Two-photon Rabi model with a Kerr term: can a converged truncation be trusted?

A doublet (σz = ±1, σ₊ = σ₋† = |↑⟩⟨↓|) couples to an untruncated oscillator a. In units of a's quantum,
H = a†a + 2.5σz + 0.0001a†²a² + 0.48(a² + a†²)(σ₊ + σ₋).
Among the states that H connects to |0,↓⟩ (no quanta), the lowest level seems to settle when a few are kept. Is that plateau the sector's ground energy?

Bounds are rounded outwards (lower ones down, upper ones up). Gaps and percentages come from the printed numbers, and the percentage for the plateau is rounded up.

a²σ₊ annihilates |0,↓⟩, and a†²σ₊ and a†²σ₋ alternately generate |0,↓⟩, |2,↑⟩, |4,↓⟩, |6,↑⟩, |8,↓⟩, …. In this chain d(n) = ⟨n|H|n⟩ and β(n) = ⟨n−1|H|n⟩², counting sites from 0.
|4j,↓⟩: d(2j) = 4j − 2.5 + 0.0001(4j)(4j−1) = 0.0016j² + 3.9996j − 2.5, β(2j) = 0.2304(4j)(4j−1).
|4j+2,↑⟩: d(2j+1) = (4j+2) + 2.5 + 0.0001(4j+2)(4j+1) = 0.0016j² + 4.0012j + 4.5002, β(2j+1) = 0.2304(4j+2)(4j+1).
Thus d = −2.5, 4.5002, 1.5012, 8.503, 5.5056, 12.509, 9.5132, 16.5182, … and β = 0, 0.4608, 2.7648, 6.912, 12.9024, 20.736, 30.4128, 41.9328, ….

Cut after sites 1, 2, 3, 4, 6 and 8, the chain gives the upper bounds −2.5652190, −2.5720731, −2.5734644, −2.5737561, −2.5738518 and −2.5738597.

Further along, a flat wave of alternating sign has about this energy:
n | (d(n) + d(n+1))/2 | β(n+1) | β(n+2) | mean d minus both √β
2 | 5.0021 | 6.912 | 12.9024 | −1.22
4 | 9.0073 | 20.736 | 30.4128 | −1.06
10 | 21.0421 | 106.4448 | 127.1808 | −0.553
20 | 41.1641 | 396.7488 | 435.9168 | 0.367
40 | 81.6481 | 1530.3168 | 1606.3488 | 2.45
100 | 205.0201 | 9354.7008 | 9541.3248 | 10.6
200 | 417.0401 | 37140.9408 | 37511.8848 | 30.6
400 | 865.0801 | 148009.4208 | 148749.0048 | 94.7

For any weight q > 0, a link can lower the energy by at most qψ(n)² + (β/q)ψ(n−1)², by a completed square. So H ≥ diag R, with R(n) = d(n) − q(n) − β(n+1)/q(n+1) and q(0) = 0. The weights q(2j) = 0.64(4j) and q(2j+1) = 0.64(4j+2) give
R(2j) = 0.0016j² + 3.9996j − 2.5 − 0.64(4j) − 0.36(4j+1) = 0.0016j² − 0.0004j − 2.86,
R(2j+1) = 0.0016j² + 4.0012j + 4.5002 − 0.64(4j+2) − 0.36(4j+3) = 0.0016j² + 0.0012j + 2.1402.
So the lowest energy is E ≥ R(0) = −2.86.

Now keep up to 10 sites exact. For the tail, q(2j) = 0.6(4j) and q(2j+1) = 0.64(4j+2) give
R(2j) = 0.0016j² + 3.9996j − 2.5 − 0.6(4j) − 0.36(4j+1) = 0.0016j² + 0.1596j − 2.86,
R(2j+1) = 0.0016j² + 4.0012j + 4.5002 − 0.64(4j+2) − 0.384(4j+3) = 0.0016j² − 0.0948j + 2.0682.
Beyond site 9, R(n) ≥ R(10) = −2.022 ≥ x = −2.57388, so there the pivots of H − x, eliminated inwards by p(n) = d(n) − x − β(n+1)/p(n+1), are at least q(n). From q(10) = 12, rounding down:
p(9): 23.10448 − 87.552/12 → 15.80848
p(8): 16.09788 − 70.5024/15.80848 → 11.63809
p(7): 19.09208 − 55.296/11.63809 → 14.34078
p(6): 12.08708 − 41.9328/14.34078 → 9.16305
p(5): 15.08288 − 30.4128/9.16305 → 11.76381
p(4): 8.07948 − 20.736/11.76381 → 6.31678
p(3): 11.07688 − 12.9024/6.31678 → 9.03432
p(2): 4.07508 − 6.912/9.03432 → 3.30999
p(1): 7.07408 − 2.7648/3.30999 → 6.23879
p(0): 0.07388 − 0.4608/6.23879 → 0.00001
All are positive, so E ≥ −2.57388. Each row below is a separate certificate, whose pivots keep more digits than the worked ones. With S = d(0) − E ≈ 0.0739:
last site kept | lower (pivots) | upper (chain cut there) | gap/S | time
1 | −2.70 (tail) | −2.56 | 1.9 | 3 ms
2 | −2.5786 | −2.5720 | 0.089 | 3 ms
4 | −2.57404 | −2.57375 | 0.0039 | 3 ms
5 | −2.573873 | −2.573831 | 5.7e-4 | 3 ms
7 | −2.5738618 | −2.5738578 | 5.4e-5 | 5 ms
9 | −2.57386074 | −2.57386030 | 6.0e-6 | 4 ms
(tail): set by the least R further out.

So the plateau is the lowest level, to within 0.002% of S. The last trial state peaks on site 0, |0,↓⟩, with ⟨a†a⟩ ≈ 0.0374 and ⟨σz⟩ ≈ −0.976 (uncertified). The first bound is short by 387% of S.